Energy bounds for the spin-½ XX chain with bonds from the substitution A → AAB, B → ABA

An infinite chain has spins Sₙ of length ½ (ħ = 1). A bond of type A adds 0.25 (SˣₙSˣₙ₊₁ + SʸₙSʸₙ₊₁) to H, and one of type B adds SˣₙSˣₙ₊₁ + SʸₙSʸₙ₊₁. The letters are those of the infinite word that A → AAB, B → ABA generates. Bound the ground-state energy per site, e.

Bounds are rounded outwards (lower ones down, upper ones up). Gaps come from the printed bounds.

The word begins AABAABABAAABAABABAAABABA. The letter counts transform by [[2, 2], [1, 1]], with leading eigenvalue 3, so A and B have frequencies 2/3 and 1/3. Counting longer words in the substituted ones gives theirs likewise. Share each term equally among the windows of three spins that hold it. H is the sum of the windows' operators, so e is at least the mean of their lowest levels.

bonds | frequency | operator | lowest level
AA | 1/3 | 0.125 (Sˣ₁Sˣ₂ + Sʸ₁Sʸ₂) + 0.125 (Sˣ₂Sˣ₃ + Sʸ₂Sʸ₃) | −√2/16 ≈ −0.0884
AB | 1/3 | 0.125 (Sˣ₁Sˣ₂ + Sʸ₁Sʸ₂) + 0.5 (Sˣ₂Sˣ₃ + Sʸ₂Sʸ₃) | −√17/16 ≈ −0.2577
BA | 1/3 | 0.5 (Sˣ₁Sˣ₂ + Sʸ₁Sʸ₂) + 0.125 (Sˣ₂Sˣ₃ + Sʸ₂Sʸ₃) | −√17/16 ≈ −0.2577

So e ≥ −0.2013.

On four spins equal shares give −0.2043. Shares may depend on the word, if they still add up along the chain. These optimized and rounded ones do better:

bonds | frequency | operator | lowest level
AAA | 1/9 | 0.25 (Sˣ₂Sˣ₃ + Sʸ₂Sʸ₃) | −0.125
AAB | 2/9 | 0.25 (Sˣ₂Sˣ₃ + Sʸ₂Sʸ₃) + 0.5 (Sˣ₃Sˣ₄ + Sʸ₃Sʸ₄) | −√5/8 ≈ −0.2795
ABA | 1/3 | 0 | 0
BAA | 2/9 | 0.5 (Sˣ₁Sˣ₂ + Sʸ₁Sʸ₂) + 0.25 (Sˣ₂Sˣ₃ + Sʸ₂Sʸ₃) | −√5/8 ≈ −0.2795
BAB | 1/9 | 0.5 (Sˣ₁Sˣ₂ + Sʸ₁Sʸ₂) + 0.25 (Sˣ₂Sˣ₃ + Sʸ₂Sʸ₃) + 0.5 (Sˣ₃Sˣ₄ + Sʸ₃Sʸ₄) | −√17/8 ≈ −0.5154

So e ≥ −0.1954.

On five spins equal shares give −0.1967. These optimized and rounded ones do better:

bonds | frequency | operator | lowest level
AAAB | 1/9 | 0.02 (Sˣ₁Sˣ₂ + Sʸ₁Sʸ₂) + 0.1 (Sˣ₂Sˣ₃ + Sʸ₂Sʸ₃) + 0.06 (Sˣ₃Sˣ₄ + Sʸ₃Sʸ₄) + 0.14 (Sˣ₄Sˣ₅ + Sʸ₄Sʸ₅) | −0.1248
AABA | 2/9 | 0.02 (Sˣ₁Sˣ₂ + Sʸ₁Sʸ₂) + 0.1 (Sˣ₂Sˣ₃ + Sʸ₂Sʸ₃) + 0.36 (Sˣ₃Sˣ₄ + Sʸ₃Sʸ₄) + 0.07 (Sˣ₄Sˣ₅ + Sʸ₄Sʸ₅) | −0.2032
ABAA | 2/9 | 0.06 (Sˣ₁Sˣ₂ + Sʸ₁Sʸ₂) + 0.36 (Sˣ₂Sˣ₃ + Sʸ₂Sʸ₃) + 0.1 (Sˣ₃Sˣ₄ + Sʸ₃Sʸ₄) + 0.01 (Sˣ₄Sˣ₅ + Sʸ₄Sʸ₅) | −0.1983
ABAB | 1/9 | 0.06 (Sˣ₁Sˣ₂ + Sʸ₁Sʸ₂) + 0.44 (Sˣ₂Sˣ₃ + Sʸ₂Sʸ₃) + 0.06 (Sˣ₃Sˣ₄ + Sʸ₃Sʸ₄) + 0.06 (Sˣ₄Sˣ₅ + Sʸ₄Sʸ₅) | −(3 + √502)/100 ≈ −0.2541
BAAA | 1/9 | 0.14 (Sˣ₁Sˣ₂ + Sʸ₁Sʸ₂) + 0.06 (Sˣ₂Sˣ₃ + Sʸ₂Sʸ₃) + 0.12 (Sˣ₃Sˣ₄ + Sʸ₃Sʸ₄) + 0.03 (Sˣ₄Sˣ₅ + Sʸ₄Sʸ₅) | −0.1354
BAAB | 1/9 | 0.14 (Sˣ₁Sˣ₂ + Sʸ₁Sʸ₂) + 0.06 (Sˣ₂Sˣ₃ + Sʸ₂Sʸ₃) + 0.08 (Sˣ₃Sˣ₄ + Sʸ₃Sʸ₄) + 0.14 (Sˣ₄Sˣ₅ + Sʸ₄Sʸ₅) | −(7 + √74)/100 ≈ −0.1560
BABA | 1/9 | 0.06 (Sˣ₁Sˣ₂ + Sʸ₁Sʸ₂) + 0.06 (Sˣ₂Sˣ₃ + Sʸ₂Sʸ₃) + 0.44 (Sˣ₃Sˣ₄ + Sʸ₃Sʸ₄) + 0.07 (Sˣ₄Sˣ₅ + Sʸ₄Sʸ₅) | −0.2549

So e ≥ −0.1921.

From above, cut the chain into blocks in symmetrized ground states, so that cut bonds average to zero. For example, open blocks have ground energies −0.125 for A, −0.500 for B, −0.280 for AAA, −0.637 for AAB, −0.559 for ABA and −1.008 for BAB. Optimized cuts give e ≤ −0.1805 for blocks of up to 2 spins, −0.1851 for 4, −0.1866 for 6, −0.1870 for 8, −0.1876 for 10, −0.1878 for 12 and −0.1879 for 14. With up to six, the main blocks are BAAAB (44% of the spins), ABAAB (22%) and BAAB (18%). After 6 substitutions A and B become blocks of 729 and 729 spins that tile the chain with the frequencies of A and B. On them, matrix-product states of bond dimension 16 have energies of at most −137.607 and −137.243, so the mean energy over the mean length gives e ≤ −0.18859.

In the optimized lower bounds below, each window may pass to the next any operator on their common spins, which can beat the shares printed above. A gap is the distance to −0.18859, as a fraction of |e| ≈ 0.18859.

spins | words | equal shares | gap | optimized | gap | time
3 | 3 | −0.2013 | 6.7% | −0.2013 | 6.7% | 0.07 s
4 | 5 | −0.2043 | 8.3% | −0.1952 | 3.5% | 0.2 s
5 | 7 | −0.1967 | 4.3% | −0.1917 | 1.6% | 0.4 s
6 | 9 | −0.1970 | 4.5% | −0.1911 | 1.3% | 1 s
7 | 11 | −0.1944 | 3.1% | −0.18911 | 0.28% | 15 s

Hence −0.18911 ≤ e ≤ −0.18859. The lower bound comes from the optimized windows of seven spins in this table, by a separate certificate that is not printed.